Seven quantum particles joined as a network of 9 bonds: bounds from springs

Seven distinguishable particles of mass 1 move in the two-dimensional continuum at zero total momentum. They are bonded along 12, 13, 14, 15, 23, 24, 34, 47, 67, and H = Σpᵢ²/2mᵢ + Σ_bonds v(r), with ħ = 1. Bound the ground-state energy E for v = ln r and v = r³.

Bounds are rounded outwards (lower ones down, upper ones up), and the constants in their formulas in the safe direction; error margins can move even an exact value by one in its last digit. Percentages come from the printed numbers.

If the kinetic energy is at least Σap², with each p conjugate to its bond, then E is at least the sum of the lowest levels e(a) of ap² + v. The naive split divides each particle's 1/2m equally among its bonds. Any springs kr²/2 on the bonds give a split that wastes nothing: if their ground state has ⟨r²⟩ = D on a bond, then a = kD²/2 and p = Σₗ⟨rₗ·r⟩pₗ/⟨r²⟩ (optimized Hall–Post). In the tables D, a and e are rounded down in turn, and sums count each bond of a row. For k = 1 the normal modes' z = ω² solve (z − 4)(z⁵ − 14z⁴ + 69z³ − 142z² + 115z − 28) = 0, and are 0.422, 1.07, 2.45, 4, 4.77, 5.28, so Σω = ΣD ≈ 9.73.
bonds | naive a | D | a
12, 13 | 1/8 + 1/6 = 7/24 | 0.975530 | 0.475829
14 | 1/8 + 1/8 = 1/4 | 0.945490 | 0.446975
15 | 1/8 + 1/2 = 5/8 | 1.305633 | 0.852338
23 | 1/6 + 1/6 = 1/3 | 0.999999 | 0.499999
24, 34 | 1/6 + 1/8 = 7/24 | 0.972971 | 0.473336
47 | 1/8 + 1/4 = 3/8 | 1.232077 | 0.759006
67 | 1/2 + 1/4 = 3/4 | 1.353893 | 0.916513

For v = ln r, scaling gives e(a) ≥ 0.526508 + (ln a)/2. The best springs obey k ∝ 1/D, solved by iteration (0.06 s) and rounded.
bond | naive e | e at k = 1 | tuned k | D | a | e
12 (×2) | −0.0896 | 0.1551 | 0.97 | 0.99723 | 0.48231 | 0.1619
14 | −0.1667 | 0.1238 | 1 | 0.96828 | 0.46878 | 0.1476
15 | 0.2915 | 0.4466 | 0.57 | 1.69569 | 0.81947 | 0.4269
23 | −0.0228 | 0.1799 | 0.95 | 1.02062 | 0.49479 | 0.1746
24 (×2) | −0.0896 | 0.1525 | 0.97 | 0.99453 | 0.47970 | 0.1592
47 | 0.0360 | 0.3886 | 0.63 | 1.53163 | 0.73895 | 0.3752
67 | 0.3826 | 0.4829 | 0.52 | 1.86610 | 0.90540 | 0.4768
Summing over bonds gives E ≥ 0.1622 (naive), 2.2370 (k = 1) and 2.2433 (tuned k). Parabolas α + 1.07 kr²/2 that touch v lie above it, so envelope theory gives Σα + Σω ≤ −3.8788 + 8.7038 × √1.07, and E ≤ 5.1245. A Gaussian with variances sD has ⟨H⟩ ≤ 2.1760/s + 4.5 ln s + 1.2967, so E ≤ 2.5271 at s = 0.484. Write it as exp(−ρ²/4s). Any function of this hyperradius ρ sees at most −0.72534∇² + 9 ln ρ − 9.4999 in 12 dimensions, the operator that reproduces those terms, so E ≤ 2.4661.
Thus 2.2433 ≤ E ≤ 2.4661. Relative to ⟨T⟩ = 4.5, the three splits fall short by 51%, 5.1% and 5.0%, and the envelope misses by 59%. Tuning the springs closes 3% of the gap left at k = 1.

For v = r³, scaling gives e(a) ≥ 2.18746 a^(3/5). The best springs obey k ∝ √D, solved by iteration (0.05 s) and rounded.
bond | naive e | e at k = 1 | tuned k | D | a | e
12 (×2) | 1.044 | 1.40091 | 0.88 | 1.038591 | 0.474615 | 1.39876
14 | 0.952 | 1.34930 | 0.86 | 1.009300 | 0.438035 | 1.33304
15 | 1.649 | 1.98750 | 0.99 | 1.317989 | 0.859862 | 1.99800
23 | 1.131 | 1.44318 | 0.89 | 1.062988 | 0.502824 | 1.44807
24 (×2) | 1.044 | 1.39650 | 0.88 | 1.036043 | 0.472289 | 1.39464
47 | 1.214 | 1.85390 | 0.96 | 1.261083 | 0.763358 | 1.86027
67 | 1.840 | 2.07598 | 1 | 1.355575 | 0.918791 | 2.07907
Summing over bonds gives E ≥ 10.962 (naive), 14.30468 (k = 1) and 14.30525 (tuned k). Parabolas α + 2.71 kr²/2 that touch v lie below it, so envelope theory gives Σα + Σω ≥ −2.552 + 9.336 × √2.71, and E ≥ 12.816. A Gaussian with variances sD has ⟨H⟩ ≤ 2.3342/s + 40.771 s^(3/2), so E ≤ 14.366 at s = 0.271. Functions of its hyperradius see at most −0.77807∇² + 0.92439 ρ³ in 12 dimensions, so E ≤ 14.349.
Thus 14.30525 ≤ E ≤ 14.349. Relative to the best upper bound, the three splits fall short by 24%, 0.31% and 0.30%, and the envelope misses by 11%. Tuning the springs closes 1% of the gap left at k = 1.